Critical couplings of the tail 1/r⁶ with interior r², from Birman–Schwinger traces

In the continuum in three dimensions, H = −∇² − g v(r) (ħ = 1, mass ½), with v(r) = r² for r < 1 and v(r) = 1/r⁶ beyond. Bound states with ℓ = 0 appear at couplings g₁ < g₂ < …. Bound the first two from the sums Tₙ = Σⱼ gⱼ⁻ⁿ, then repeat for ℓ = 1 and for ℓ = 2.

Bounds are rounded outwards (lower ones down, upper ones up). Percentages come from the printed numbers.

At zero energy and r < 1 the radial function is f, with f″ + 2f′/r = −g v f and f(0) = 1, and for r > 1 the decaying radial function is h/r, with h″ = −g v h and h(∞) = 1. They match when the Jost function D(g) = f h + (f′h − f h′), at r = 1, vanishes. In f = Σ(−g)ⁿfₙ and h = Σ(−g)ⁿhₙ, each order multiplies by v and then turns r^p into r^(p+2)/((p + 2)(p + 3)) inside, and r^(−p) into r^(2−p)/((p − 2)(p − 1)) outside. With D = Σ(−g)ⁿdₙ:

f₁ = r⁴/20 and h₁ = 1/(20r⁴), so at r = 1, f₁ = 1/20, f₁′ = 1/5, h₁′ = −1/5
d₁ = 1/4 + 1/4 = 1/2 = 0.5
f₂ = r⁸/1440 and h₂ = 1/(1440r⁸), so at r = 1, f₂ = 1/1440, f₂′ = 1/180, h₂′ = −1/180
d₂ = 1/160 + 9/400 + 1/160 = 7/200 = 0.035
f₃ = r¹²/224640 and h₃ = 1/(224640r¹²), so at r = 1, f₃ = 1/224640, f₃′ = 1/18720, h₃′ = −1/18720
d₃ = 1/17280 + 13/28800 + 13/28800 + 1/17280 = 11/10800 ≈ 0.001018519
d₄ = 11/673920

Decimals are shown rounded, and later steps use unrounded values. D is the determinant Π(1 − g/gⱼ) of a positive kernel, so T₁ = d₁, T₂ = d₁T₁ − 2d₂, and so on by Newton's identities:

T₂ = 1/4 − 7/100 = 9/50 = 0.18
T₃ = 9/100 − 7/400 + 11/3600 = 17/225 ≈ 0.075555556
T₄ = 17/450 − 63/10000 + 11/21600 − 11/168480 = 42017/1316250 ≈ 0.031921747

Positivity means Tₙ^(−1/n) < g₁ < Tₙ₋₁/Tₙ. By Bonferroni's inequalities, the first zero of D cut off at order n is a lower bound for odd n and an upper one for even n. A validated node count gives 2.3658226 < g₁ < 2.3658227, and brackets give each printed bound's relative error, from the middle of that interval.

n | Tₙ^(−1/n) | Tₙ₋₁/Tₙ | zero at order n
1 | 2.00 (15%) | none | 2.00 (15%)
2 | 2.3570 (0.37%) | 2.78 (18%) | 2.405 (1.7%)
3 | 2.36543 (0.017%) | 2.383 (0.73%) | 2.3644 (0.060%)
4 | 2.365801 (0.00092%) | 2.3669 (0.046%) | 2.365858 (0.0015%)

Four traces also define a 2×2 Ritz problem, (T₁ − gT₂)(T₃ − gT₄) = (T₂ − gT₃)², or g² − (14125/223)g + 32175/223 = 0. Its roots G₁ ≈ 2.366275 and G₂ ≈ 60.975 give g₁ ≤ 2.36628, 2.4 times closer than T₃/T₄, and g₂ ≤ 61.0. Taking G₂⁻⁴ ≈ 7.23×10⁻⁸ out of T₄ gives g₁ ≥ 2.365803, barely above 2.365801. Taking G₁⁻² ≈ 0.178595 out of T₂ gives g₂ ≥ 26.6, which is 14% below the node count's g₂ ≈ 30.933.

For ℓ = 1, the divisors are (p + 2)(p + 5) and (p − 2)(p + 1), and D = f h + (f′h − f h′)/3:
f₁ = r⁴/28 and h₁ = 1/(28r⁴), so at r = 1, f₁ = 1/28, f₁′ = 1/7, h₁′ = −1/7
d₁ = 1/12 + 1/12 = 1/6 ≈ 0.1666667
f₂ = r⁸/2464 and h₂ = 1/(2464r⁸), so at r = 1, f₂ = 1/2464, f₂′ = 1/308, h₂′ = −1/308
d₂ = 1/672 + 11/2352 + 1/672 = 3/392 ≈ 0.007653061
f₃ = r¹²/443520 and h₃ = 1/(443520r¹²), so at r = 1, f₃ = 1/443520, f₃′ = 1/36960, h₃′ = −1/36960
d₃ = 1/88704 + 5/68992 + 5/68992 + 1/88704 = 13/77616 ≈ 0.0001674912
d₄ = 221/102453120
T₂ = 1/36 − 3/196 = 11/882 ≈ 0.01247166
T₃ = 11/5292 − 1/784 + 13/25872 = 19/14553 ≈ 0.001305573
T₄ = 19/87318 − 11/115248 + 13/465696 − 221/25613280 = 33283/235322010 ≈ 0.0001414360
Then g² − (504357/4111)g + 4293135/4111 = 0, so 9.1699 ≤ g₁ ≤ 9.203 and, from T₂, 38.8 ≤ g₂ ≤ 113.5.

For ℓ = 2, the divisors are (p + 2)(p + 7) and (p − 2)(p + 3), and D = f h + (f′h − f h′)/5:
f₁ = r⁴/36 and h₁ = 1/(36r⁴), so at r = 1, f₁ = 1/36, f₁′ = 1/9, h₁′ = −1/9
d₁ = 1/20 + 1/20 = 1/10 = 0.1
f₂ = r⁸/3744 and h₂ = 1/(3744r⁸), so at r = 1, f₂ = 1/3744, f₂′ = 1/468, h₂′ = −1/468
d₂ = 1/1440 + 13/6480 + 1/1440 = 11/3240 ≈ 0.003395062
f₃ = r¹²/763776 and h₃ = 1/(763776r¹²), so at r = 1, f₃ = 1/763776, f₃′ = 1/63648, h₃′ = −1/63648
d₃ = 1/224640 + 17/673920 + 17/673920 + 1/224640 = 1/16848 ≈ 0.00005935423
d₄ = 19/29787264
T₂ = 1/100 − 11/1620 = 13/4050 ≈ 0.003209877
T₃ = 13/40500 − 11/32400 + 1/5616 = 7/43875 ≈ 0.0001595442
T₄ = 7/438750 − 143/13122000 + 1/168480 − 19/7446816 ≈ 8.440684×10⁻⁶
Then g² − (1267083/6257)g + 21570705/6257 = 0, so 18.553 ≤ g₁ ≤ 18.77 and, from T₂, 52.0 ≤ g₂ ≤ 184.

In these two cases node counts give g₁ ≈ 9.1729 and 18.579, and g₂ ≈ 48.749 and 69.403, so g₂/g₁ goes from 13.1 to 5.31 and 3.74. Bargmann's 1/T₁ now falls short of g₁ by 35% and 46%, and T₂^(−1/2) by 2.4% and 5.0%. Since 18.77 < 26.6, the first ℓ = 2 level binds before the second ℓ = 0 level.